Twelve spin-polarized electrons on Haldane's sphere at 2l = 24 with V₁ repulsion

N = 12 spin-polarized electrons share the 25 orbitals of one Landau level on a sphere, a finite shell with l = 12. That is one flux quantum below the value 2l = 2 N + 1 of the anti-Pfaffian ν = 1/2 state. With n_m the number of pairs of angular momentum 2l − m (m odd), and Haldane's pseudopotentials V_m as coefficients,
H = n₁.
Bound the ground-state energy E.

Bounds are rounded outwards (lower ones down, upper ones up), and the certificate's constant down. Gaps come from the printed numbers, and the shares of the excess are rounded to sum to 100%.

The 12 numbers n_m ≥ 0 sum to 66. Spread evenly over the pair states they give 10.34, the mean energy of all 5,200,300 states. The occupations 0111000001111110000001110 of the L_z orbitals give E ≤ 6.35. An unrestricted determinant (0.1 s) gives E ≤ 5.66. The best vector in 110,780 occupation states (11 s) gives E ≤ 3.98. Gaps to the best upper bound are given as shares of the 6.36 gained below that mean.

Minimizing ⟨H⟩ over mean n_m, under conditions that every state obeys, bounds E from below. The rank-k density multipole has the square G_k = 12 + 2 Σ R_k(m) n_m ≥ 0, where the 6j symbol in R_k(m) = 25(−1)^m{12 12 24−m; 12 12 k} makes it a polynomial in x = (24 − m)(25 − m)/312 − 1: R₁ = x, R₂ = (312 x² + x − 104)/207.
The G_k with k ≤ 10 leave the bound at the trivial 0.
Each row gives the bound, and the multipole that its minimum violates most, both from unrounded n_m.
conditions | E ≥ | gap | worst multipole | time
G_k, k ≤ 10 | 0.00 | 63% | G₁₁ = −5.1 | 4 ms
G_k, k ≤ 12 | 0.32 | 58% | G₁₃ = −5.0 | 4 ms
G_k, k ≤ 16 | 0.55 | 54% | G₁₉ = −0.81 | 8 ms
G_k, k ≤ 20 | 0.55 | 54% | all ≥ 0 | 10 ms

A rounded certificate for the full linear program subtracts
0.3407 G₁ + 0.3508 G₂ + 0.2293 G₃ + 0.0772 G₄ + 0.0714 G₁₀ + 0.1447 G₁₁ + 0.1656 G₁₂ + 0.1005 G₁₃ + 0.001 G₁₉
from H, leaving the constant −17.7744 and pair energies ≥ 0.2776. So E ≥ 66·0.2776 − 17.7744 ≥ 0.54. The best trial state's excess of 3.44 over that sits, by unrounded values, in G₃ (17%), G₁₂ (16%), G₁₁ (14%), G₄ (13%), G₁₃ (12%) and G₂ (11%), with the other 17% in smaller terms. The unrounded certificate, which isn't printed, proves the stronger 0.55.

For cubic O, O†O + OO† has no three-body part, so it constrains the n_m too. Its positivity for O = a†a†a† (T1: 31 blocks up to 4×4, 60 ms) gives 2.16 (gap 29%). Adding O = a†a†a (T2: 35 blocks up to 12×12, 0.2 s) gives 3.29 (gap 11%). In all, 3.29 ≤ E ≤ 3.98, with the lower bound from the run with T2, whose own certificate isn't printed.

The mean n_m for m ≤ 19 at each optimum, and the structure factor from all the unrounded n_m (uncertified):
m | x | spread evenly | linear program | + T1, T2 | best trial
1 | 0.77 | 10.34 | 0.55 | 3.30 | 3.97
3 | 0.48 | 9.46 | 23.52 | 16.91 | 15.57
5 | 0.22 | 8.58 | 4.81 | 8.16 | 8.36
7 | −0.02 | 7.70 | 0.81 | 4.40 | 5.55
9 | −0.23 | 6.82 | 11.47 | 6.90 | 7.15
11 | −0.42 | 5.94 | 6.92 | 8.73 | 7.74
13 | −0.58 | 5.06 | 8.23 | 6.46 | 5.94
15 | −0.71 | 4.18 | 0 | 3.74 | 3.87
17 | −0.82 | 3.30 | 5.88 | 2.07 | 2.65
19 | −0.90 | 2.42 | 0 | 2.01 | 2.28
G_k/12 for k = 1, …, 12, linear program: 0, 0, 0, 0, 0.79, 2.64, 2.20, 0.71, 0.14, 0, 0, 0.
+ T1, T2: 0.00, 0.08, 0.18, 0.36, 0.81, 2.10, 1.15, 0.75, 0.51, 0.34, 0.20, 0.20.
Best trial: 0.02, 0.09, 0.21, 0.46, 0.87, 1.74, 1.14, 0.75, 0.52, 0.37, 0.27, 0.27.

With the same H and other fluxes:
2l | E ≥ | E ≤
22 | 4.83 | 5.43
23 | 4.04 | 4.39
24 | 3.29 | 3.98
25 | 2.61 | 3.40
The cusp E(23) + E(25) − 2E(24) lies between −1.31 and 1.21, which leaves its sign open.